Blume–Capel model on the close-packed bilayer, with J₁, J₁′, J₂, h and D

The infinite close-packed bilayer consists of the integer points (x, y, z) with z = 0 or 1 and x − y ≡ z mod 3, with metric R² = x² + xy + y² + 2z². Each site has a spin S = 0 or ±1, and H = Σ J SᵢSⱼ + Σ D Sᵢ² − Σ h Sᵢ, counting each pair once, with couplings labelled by symmetry class.

class | R² | example | pairs per site
1 | 3 | (0,0,0) to (1,1,0), Δz = 0 | 3
1′ | 3 | (0,0,0) to (1,0,1), Δz = ±1 | 3/2
2 | 6 | (0,0,0) to (0,2,1) | 3/2

Bound the ground-state energy per site, E₀, for (J₁, J₁′, J₂, h, D) = (8, 2, 5, 12, 15), (5, −1, 1, 1, 7), (5, 1, 1, 5, −1) and (10, 10, 3, 22, 11).

With spatial averages M = ⟨S⟩, Q = ⟨S²⟩ and C = ⟨SᵢSⱼ⟩, the energy per site is E = 3J₁C₁ + (3/2)J₁′C₁′ + (3/2)J₂C₂ − hM + DQ. An inequality that holds in every state of a small cluster can be averaged over all the cluster's symmetry images. That makes it a linear constraint on these moments in any configuration, periodic or not. Below, a, b, c, … are the values on a cluster's sites, in order, and brackets give the classes of their pairs. Each step adds a constraint that the last optimum violates, and minimizes E again. The steps were picked from a wider search, with the final certificate known.

For (8, 2, 5, 12, 15), E = −12M + 15Q + 24C₁ + 3C₁′ + (15/2)C₂. Term by term, E ≥ −93/2 at the moments (M, Q, C₁, C₁′, C₂) = (1, 0, −1, −1, −1).
On the site a (0,0,0), the integer N = a has ⟨N⟩ = M and ⟨N²⟩ = Q, so N(N−1) ≥ 0 gives L₁ = −M + Q ≥ 0. It was −1 at the last optimum; now linear programming gives E ≥ −69/2 at (0, 0, −1, −1, −1).
On (0,0,0), (1,1,0) [in class 1], (a+b)(a+b−1) ≥ 0 gives L₂ = −M + Q + C₁ ≥ 0. It was −1; now E ≥ −45/2 at (−1, 0, −1, −1, −1).
On the sites of L₂, (a+b)(a+b+1) ≥ 0 gives L₃ = M + Q + C₁ ≥ 0. It was −2; now E ≥ −39/2 at (0, 1, −1, −1, −1).
On the equilateral triangle a (0,0,0), b (1,1,0), c (−1,2,0) [all pairs in class 1], (a+b+c)(a+b+c−1) ≥ 0 gives L₄ = −M + Q + 2C₁ ≥ 0. It was −1; now E ≥ −21/2 at (0, 0, 0, −1, −1).
On (0,0,0), (0,2,1) [in class 2], (a+b)(a+b−1) ≥ 0 gives L₅ = −M + Q + C₂ ≥ 0. It was −1; now E ≥ −33/4 at (−1/4, 3/4, −1/2, −1, −1).
On the regular octahedron a (0,0,0), b (1,1,0), c (−1,2,0), d (1,0,1), e (−1,1,1), f (0,2,1) [ab, ac, bc, de, df, ef in class 1; ad, ae, bd, bf, ce, cf in 1′; af, be, cd in 2], N = a+b+c+d+e+f has ⟨N⟩ = 6M and ⟨N²⟩ = 6Q + 12C₁ + 12C₁′ + 6C₂, so N(N−1) ≥ 0 gives L₆ = −M + Q + 2C₁ + 2C₁′ + C₂ ≥ 0. It was −3; now E ≥ −15/4 at (−1/4, 3/4, −1/2, 1/2, −1).
On the regular tetrahedron a (2,−1,0), b (0,0,0), c (1,1,0), d (1,0,1) [ab, ac, bc in 1; ad, bd, cd in 1′], N = a+b+c−d has ⟨N⟩ = 2M and ⟨N²⟩ = 4Q + 6C₁ − 6C₁′, so N(N−1) ≥ 0 gives L₇ = −M + 2Q + 3C₁ − 3C₁′ ≥ 0. It was −5/4; now E ≥ 0 at (1/2, 1, −1/4, 1/4, −1/2).
The certificate is E = (3/2)L₄ + (3/2)L₅ + 6L₆ + 3L₇, in which no term is negative. From above, a search of periodic cells suggests S = 0 everywhere. Per cell SᵢSⱼ sums to 0 over 6, 0 over 3 and 0 over 3 pairs, and the moments are (0, 0, 0, 0, 0), so E₀ = 0.
Relative to the ordering energy (a uniformly random configuration’s energy minus this one’s), 10, the gap went 465%, 345%, 225%, 195%, 105%, 83%, 38%, 0, and dropping one constraint reopens it to 3.0% (L₄), 13% (L₅), 83% (L₆) or 38% (L₇).

For (5, −1, 1, 1, 7), E = −M + 7Q + 15C₁ − (3/2)C₁′ + (3/2)C₂. With L₁ to L₇, E ≥ −19/6 at (−1/3, 1, −2/3, 1/9, −2/9).
On the sites of L₄, (a+b+c)(a+b+c+1) ≥ 0 gives L₈ = M + Q + 2C₁ ≥ 0. It was −2/3; now E ≥ −5/4 at (0, 1, −1/2, 1/6, −1/3).
On the sites of L₄, ab + ac + bc ≥ −1 in all 3³ states, so L₉ = 1 + 3C₁ ≥ 0. It was −1/2; now E ≥ −5/6 at (0, 2/3, −1/3, 1/9, −2/9).
On the sites of L₇, a² + b² + c² + 2ab + 2ac − ad + 2bc − bd − cd ≥ 0 in all 3⁴ states, so L₁₀ = Q + 2C₁ − C₁′ ≥ 0. It was −1/9; now E ≥ −1/3 at (0, 2/3, −1/3, 0, 0).
The certificate is E + 1/3 = (1/4)L₄ + (3/2)L₆ + (3/4)L₈ + (1/3)L₉ + (9/2)L₁₀. Take S = −1 where x ≡ 0 mod 3; S = +1 for 1; otherwise S = 0 (6-site cell). Per cell SᵢSⱼ sums to −6 over 18, 0 over 9 and 0 over 9 pairs, which matches the optimum, so E₀ = −1/3.
Relative to the ordering energy, 14/3 + 1/3 = 5, the gap went 57%, 18%, 10%, 0, and dropping one constraint reopens it to 1.7% (L₄), 20% (L₆), 5.0% (L₈), 3.3% (L₉) or 10% (L₁₀). For general couplings the multipliers are (3J₁′ − 12J₂ + 2h + 2D)/4 on L₄, 3J₂/2 on L₆, (3J₁′ − 6J₂ − 2h + 2D)/4 on L₈, (3J₁ − 2D)/3 on L₉ and (6J₂ − 3J₁′)/2 on L₁₀. Varying h alone, the proof holds for 1/2 ≤ h ≤ 5/2.

For (5, 1, 1, 5, −1), E = −5M − Q + 15C₁ + (3/2)C₁′ + (3/2)C₂. With L₁ to L₁₀, E ≥ −8 at (1/3, 1, −1/3, 2/9, −4/9).
On the sites of L₆, N = a+b+c+d+e+f has ⟨N⟩ = 6M and ⟨N²⟩ = 6Q + 12C₁ + 12C₁′ + 6C₂, so (N−1)(N−2) ≥ 0 gives L₁₁ = 1 − 9M + 3Q + 6C₁ + 6C₁′ + 3C₂ ≥ 0. It was −1; now E ≥ −15/2 at (1/3, 1, −1/3, 2/9, −1/9).
On a (2,−1,0), b (0,0,0), c (3,0,0), d (1,1,0), e (1,0,1), add these lines, whose means follow the arrows:
  −(a + b + c + d) → −4M
  ab + ac + ad + bd + cd → 5C₁
  −be → −C₁′
  ce → C₂
Over 3⁵ states the least sum is −3, so L₁₂ = 3 − 4M + 5C₁ − C₁′ + C₂ ≥ 0. It was −1/3; now E ≥ −22/3 at (1/3, 1, −1/3, 1/9, 1/9).
The certificate is E + 22/3 = (7/2)L₉ + (1/3)L₁₁ + (1/2)L₁₂ + 2(1 − Q). Take S = −1 where x + y ≡ 0 mod 3; otherwise S = +1 (6-site cell). Per cell SᵢSⱼ sums to −6 over 18, 1 over 9 and 1 over 9 pairs, which matches the optimum, so E₀ = −22/3.
Relative to the ordering energy, −2/3 + 22/3 = 20/3, the gap went 10%, 2.5%, 0, and dropping one constraint reopens it to 18% (L₉), 5.0% (L₁₁) or 2.5% (L₁₂). The simpler choice of S = −1 where x + y + z ≡ 0 mod 2; otherwise S = +1 (4-site cell) has moments (0, 1, −1/3, 1/3, −1), so the certificate's nonzero term is L₁₁ = 1, and it lies (1/3)·1 = 1/3 above the lower bound.

For (10, 10, 3, 22, 11), E = −22M + 11Q + 30C₁ + 15C₁′ + (9/2)C₂. With L₁ to L₁₂, E ≥ −15/2 at (1/6, 5/6, −1/3, −1/2, 1).
On a (2,−1,0), b (0,0,0), c (3,0,0), d (1,1,0), e (−1,2,0), f (2,2,0), g (0,3,0), k (1,0,1), l (2,1,1), m (0,2,1), add:
  −2(a + b + c + e + f + g) − 3(k + l + m) − 6d → −27M
  4d² + k² + l² + m² → 7Q
  4(ad + bd + cd + de + df + dg) + 2(ab + ac + be + cf + eg + fg + kl + km + lm) → 42C₁
  2(ak + bk + cl + dk + dl + dm + em + fl + gm) → 18C₁′
Over 3¹⁰ states the least sum is −14, so L₁₃ = 14 − 27M + 7Q + 42C₁ + 18C₁′ ≥ 0. It was −23/3; now E ≥ −223/42 at (1/6, 2/7, −5/84, −1/2, 1).
On a cluster of 10 sites, optimized weights (not listed), checked on all 3¹⁰ states, give L₁₄ = 11 − 59M + 33Q + 78C₁ + 52C₁′ + 10C₂ ≥ 0. It was −211/21; now E ≥ −2527/510 at (1/6, 139/170, −83/255, −22/255, 44/255).
The certificate is E + 2527/510 = (129/34)L₄ + (154/85)L₆ + (397/510)L₁₁ + (23/85)L₁₃ + (3/85)L₁₄. Take S = 0 where y + 5z ≡ 0, 2 mod 10; S = −1 for 3, 6, 9; otherwise S = +1 (20-site cell). Per cell SᵢSⱼ sums to −18 over 60, −2 over 30 and 6 over 30 pairs, and the moments are (1/5, 4/5, −3/10, −1/15, 1/5), so −2527/510 ≤ E₀ ≤ −47/10. The gap, (154/85)·(1/15) + (23/85)·(2/5) + (3/85)·(11/15) = 13/51, comes from L₆ = 1/15, L₁₃ = 2/5 and L₁₄ = 11/15. The search did not close it.
Relative to the ordering energy, 22/3 + 47/10 = 361/30, the gap went 23%, 5.1%, 2.1%, and dropping one constraint widens it to 5.9% (L₄), 2.4% (L₆), 9.9% (L₁₁), 3.7% (L₁₃) or 5.1% (L₁₄). The simpler choice of S = 0 where 3x + z ≡ 1 mod 9; S = −1 for 3, 4; otherwise S = +1 (6-site cell) has moments (1/6, 5/6, −1/3, 0, 0), so the certificate's nonzero terms are L₁₃ = 4/3 and L₁₄ = 8/3, and it lies (23/85)·(4/3) + (3/85)·(8/3) = 116/255 above the lower bound.

The searches whose results were kept took 2 s.